Ground state of 6 logarithmic charges on the half-line x > −1 beside 2 fixed charges

6 classical unit charges move on the half-line x > −1, with the pair energy −ln|x − x′|. Each also has the energy U(x) = x − 2 ln|x + 1| − 2 ln|x|, from a uniform field, a charge 2 fixed at −1 and a charge 2 fixed at 0. Find the lowest energy E₀, and how many charges lie on each side of 0.

Bounds, including the cost of any other n, are rounded outwards (lower ones down, upper ones up). Gaps come from the printed bounds.

With the order fixed, and the number n of charges left of 0, every term is convex, so the energy lies above its tangent plane and a stationary point is that sector's minimum. Following Stieltjes, let y = Π(x − x_i). The force on x_i from the other mobile charges is y″/(2y′), and must equal U′ = 1 − 2/(x + 1) − 2/x. So (x² + x)y″ + (−2x² + 6x + 4)y′ vanishes at all 6 zeros of y, and is a multiple of y. The leading power fixes the factor as −12x + λ, with λ still free.

Moving −12xy to the left leaves a tridiagonal eigenvalue problem for λ:
1 ↦ 12x
x ↦ 10x² + 6x + 4
x² ↦ 8x³ + 14x² + 10x
x³ ↦ 6x⁴ + 24x³ + 18x²
x⁴ ↦ 4x⁵ + 36x⁴ + 28x³
x⁵ ↦ 2x⁶ + 50x⁵ + 40x⁴
x⁶ ↦ 66x⁶ + 54x⁵
The leading minors of λ minus this matrix, by the three-term recursion, are
λ
λ² − 6λ − 48
λ³ − 20λ² − 64λ + 672
λ⁴ − 44λ³ + 272λ² + 3072λ − 9216
λ⁵ − 80λ⁴ + 1688λ³ − 3360λ² − 109056λ + 218880
λ⁶ − 130λ⁵ + 5528λ⁴ − 80720λ³ + 15424λ² + 5180160λ − 9469440
λ⁷ − 196λ⁶ + 14000λ⁵ − 436928λ⁴ + 5160640λ³ + 4525056λ² − 339581952λ + 601344000

The last has 7 real roots. Each gives a y with a different n, as isolating its zeros in interval arithmetic shows, so every sector is covered. Σx and E use the unrounded zeros.
λ | Σx | zeros | n | E, at least
−7.104 | 36.552 | 1.242, 2.556, 4.232, 6.368, 9.142, 13.011 | 0 | −25.684566
1.909 | 32.045 | −0.616, 1.964, 3.692, 5.851, 8.638, 12.516 | 1 | −24.8435
12.192 | 26.904 | −0.733, −0.412, 2.946, 5.186, 8.009, 11.908 | 2 | −20.6194
24.256 | 20.872 | −0.8, −0.559, −0.287, 4.227, 7.168, 11.121 | 3 | −12.8078
38.261 | 13.869 | −0.844, −0.654, −0.43, −0.209, 5.944, 10.063 | 4 | −1.0726
54.25 | 5.875 | −0.875, −0.721, −0.535, −0.338, −0.158, 8.502 | 5 | 14.9715
72.235 | −3.118 | −0.898, −0.77, −0.613, −0.441, −0.271, −0.124 | 6 | 35.7861
Each sector attains its E, so −25.684566 ≤ E₀ ≤ −25.684565, with n = 0. Any other n costs at least 0.84 more. For n = 0, y ≈ x⁶ − 36.55x⁵ + 508.3x⁴ − 3408x³ + 11471x² − 18074x + 10177.

Cluster bounds, for comparison. Averaging over all subsets of m charges, E is 30/(m(m − 1)) times the mean energy of a subset in the weaker field tU, with t = (m − 1)/5. The same equation gives a subset's minimum. The last column is the gap per pair, relative to the unit coupling.
m | t | best positions | minimum | factor | lower bound | gap
2 | 1/5 | 2.064, 10.103 | −2.27667 | 15 | −34.151 | 56%
3 | 2/5 | 1.658, 5.223, 11.384 | −5.98871 | 5 | −29.944 | 28%
4 | 3/5 | 1.455, 3.719, 7.057, 12.13 | −11.14960 | 5/2 | −27.874 | 15%
5 | 4/5 | 1.329, 2.989, 5.233, 8.269, 12.637 | −17.72270 | 3/2 | −26.585 | 6.0%